The occupation of 5π in HGaO from energy bounds alone

HGaO is linear, in the order H–Ga–O along z. It has Ga–H = 1.53 Å and Ga–O = 1.65 Å. Ĥ is the Coulomb Hamiltonian of 10 electrons (30 more are frozen) in 9 orbitals: 8σ² 9σ² 10σ² 4π⁴ of Hartree–Fock (RHF) in cc-pVDZ, and the 4 virtual combinations closest to the STO-3G space. Its rounded integrals define a finite-basis problem, not the continuum one. Energies are in mEh, with totals counted from E(RHF) = −1998.599 Eh. The Fock levels are 8σ −1130 (60% on O), 9σ −588 (54% on Ga), 10σ −446 (71% on O), 4π −400 (84% on O), 5π 176 (84% on Ga), 11σ 193 (50% on Ga) and 12σ 719 (62% on Ga). Percentages are uncertified weights of orbitals on atoms and, below, of vectors in excitations i → a of the RHF determinant (only the largest are listed).

ψ is the lowest of 1436 ¹A₁ states (in C₂v), and A is the occupation of 5π, the number of electrons in that shell. Operators are projected on these states. Enclose ⟨A⟩ in ψ from the concavity of the lowest energy of Ĥ + λA, using a sharp floor under the second level and these trial states, found anew at each λ in fixed orbitals: Ritz vectors in the Hartree–Fock determinant's Krylov spaces. Bounds are rounded outwards. Widths are taken from the printed bounds; other table entries, intermediate steps and diagnostics use unrounded values.

As exceptions, the worked example's bounds on ⟨A⟩, its δ, each λ* and ratios quoted in the text come from the printed numbers. The Ritz bound U is rounded up, and Temple's L down.

The RHF value is 0. A's spectrum lies between A₋ = 0 and A₊ = 4. With ψ as a trial state, the lowest ¹A₁ level of Ĥ + λA obeys E₀(λ) ≤ E₀(0) + λ⟨A⟩. So ⟨A⟩ is enclosed by a Ritz bound U ≥ E₀(0) and Temple's L = E − σ²/(β − E) ≤ E₀(±λ), where E and σ are a trial state's mean energy and spread. β is the second level (at λ = 0, 87% 4π → 5π) rounded down, and is proved by an untimed Cholesky factorization after lifting the lowest state. λ is in mEh.

Krylov 6 (6 functions) has U = −97.5. At λ = 200, L = −82.03 − 40.746²/(250 + 82.03) ≈ −87.1, so ⟨A⟩ ≥ (−87.1 + 97.5)/200 ≈ 0.05. At λ = −100, L = −110.61 − 75.624²/(26 + 110.61) ≈ −152.5, so ⟨A⟩ ≤ (−97.5 + 152.5)/100 ≈ 0.55.
λ | E | σ | β | L | ⟨A⟩
−500 | −395.9 | 398 | −647 | none | –
−200 | −131.7 | 112 | −86 | −404.7 | ≤ 1.54
−100 | −110.6 | 75.6 | 26 | −152.5 | ≤ 0.55
−50 | −103.4 | 64.7 | 80 | −126.3 | ≤ 0.58
−20 | −99.8 | 59.7 | 113 | −116.6 | ≤ 0.96
0 | −97.6 | 56.8 | 134 | −111.6 | –
50 | −92.7 | 50.9 | 187 | −102.1 | ≥ −0.10
100 | −88.6 | 46.5 | 223 | −95.6 | ≥ 0.01
200 | −82.0 | 40.7 | 250 | −87.1 | ≥ 0.05
500 | −69.4 | 34.4 | 287 | −72.8 | ≥ 0.04
1000 | −58.4 | 39.6 | 310 | −62.7 | ≥ 0.03

Summed over excited states, the uncertified curvature −E₀″(0) is χ = 2×0.132²/280 (43% 10σ → 11σ) + 2×0.109²/468 (45% 9σ → 11σ) + 2×0.112²/510 (34% 10σ → 11σ) + 2×0.183²/793 (29% 9σ 10σ → 5π²) + … ≈ 0.000511. If the uncertainty δ = U − L(0) = 14.1 and χ stayed constant, ±λ would give a width of 2δ/λ + χλ, which is least, 0.24, at λ* = √(28.2/0.000511) ≈ 230. At the two best λ, though, E − L is 5.0 and 42. Of the actual 0.50, rounding aside, about 81% comes from the errors of L, 14% from curvature and the rest from the error of U. Upper bounds E cannot replace L: doing so at λ = ±20 would claim [0.1021, 0.1099], and miss the true 0.1179.

For each trial space, trying round λ in a range set by λ*, the excitation gap and A's spread, and with the width in units of 0.118, the distance from RHF's 0 to the uncertified true 0.118:
trial | dimension | ms each | δ | λ* | best λ tried | lower | upper | width
RHF | 1 | <0.1 | 870 | 1800 | 1000, −50 | A₋ | A₊ | 34
Krylov 2 | 2 | 6 | 180 | 840 | 1000, −100 | A₋ | A₊ | 34
Krylov 4 | 4 | 13 | 37 | 380 | 500, −100 | 0.0 | 1.1 | 9.3
Krylov 6 | 6 | 19 | 14 | 230 | 200, −100 | 0.05 | 0.55 | 4.2
Krylov 8 | 8 | 26 | 3.7 | 120 | 100, −50 | 0.07 | 0.27 | 1.7
Krylov 12 | 12 | 33 | 0.30 | 34 | 50, −20 | 0.103 | 0.145 | 0.36
Krylov 16 | 16 | 42 | 0.031 | 11 | ±10 | 0.112 | 0.125 | 0.11

From Krylov 6 to Krylov 16, δ shrinks 450-fold and the width 38-fold. The largest changes of occupation from RHF are 9σ −0.030, 10σ −0.053, 4π −0.113, 5π +0.118 and 11σ +0.067 (uncertified).

Varying Ga–O, with new orbitals but λ kept near its best value above, Krylov 16 gives:
Ga–O | RHF value | β − U | δ | λ | lower | upper
1.65 Å | 0 | 233 | 0.031 | ±10 | 0.112 | 0.125
1.90 Å | 0 | 171 | 0.25 | ±20 | 0.143 | 0.189
2.20 Å | 0 | 112 | 1.4 | 50, −20 | 0.20 | 0.39
2.60 Å | 0 | 56 | 19 | 50, −20 | 0.1 | 2.6

So ⟨A⟩ rises at each step up to 2.20 Å.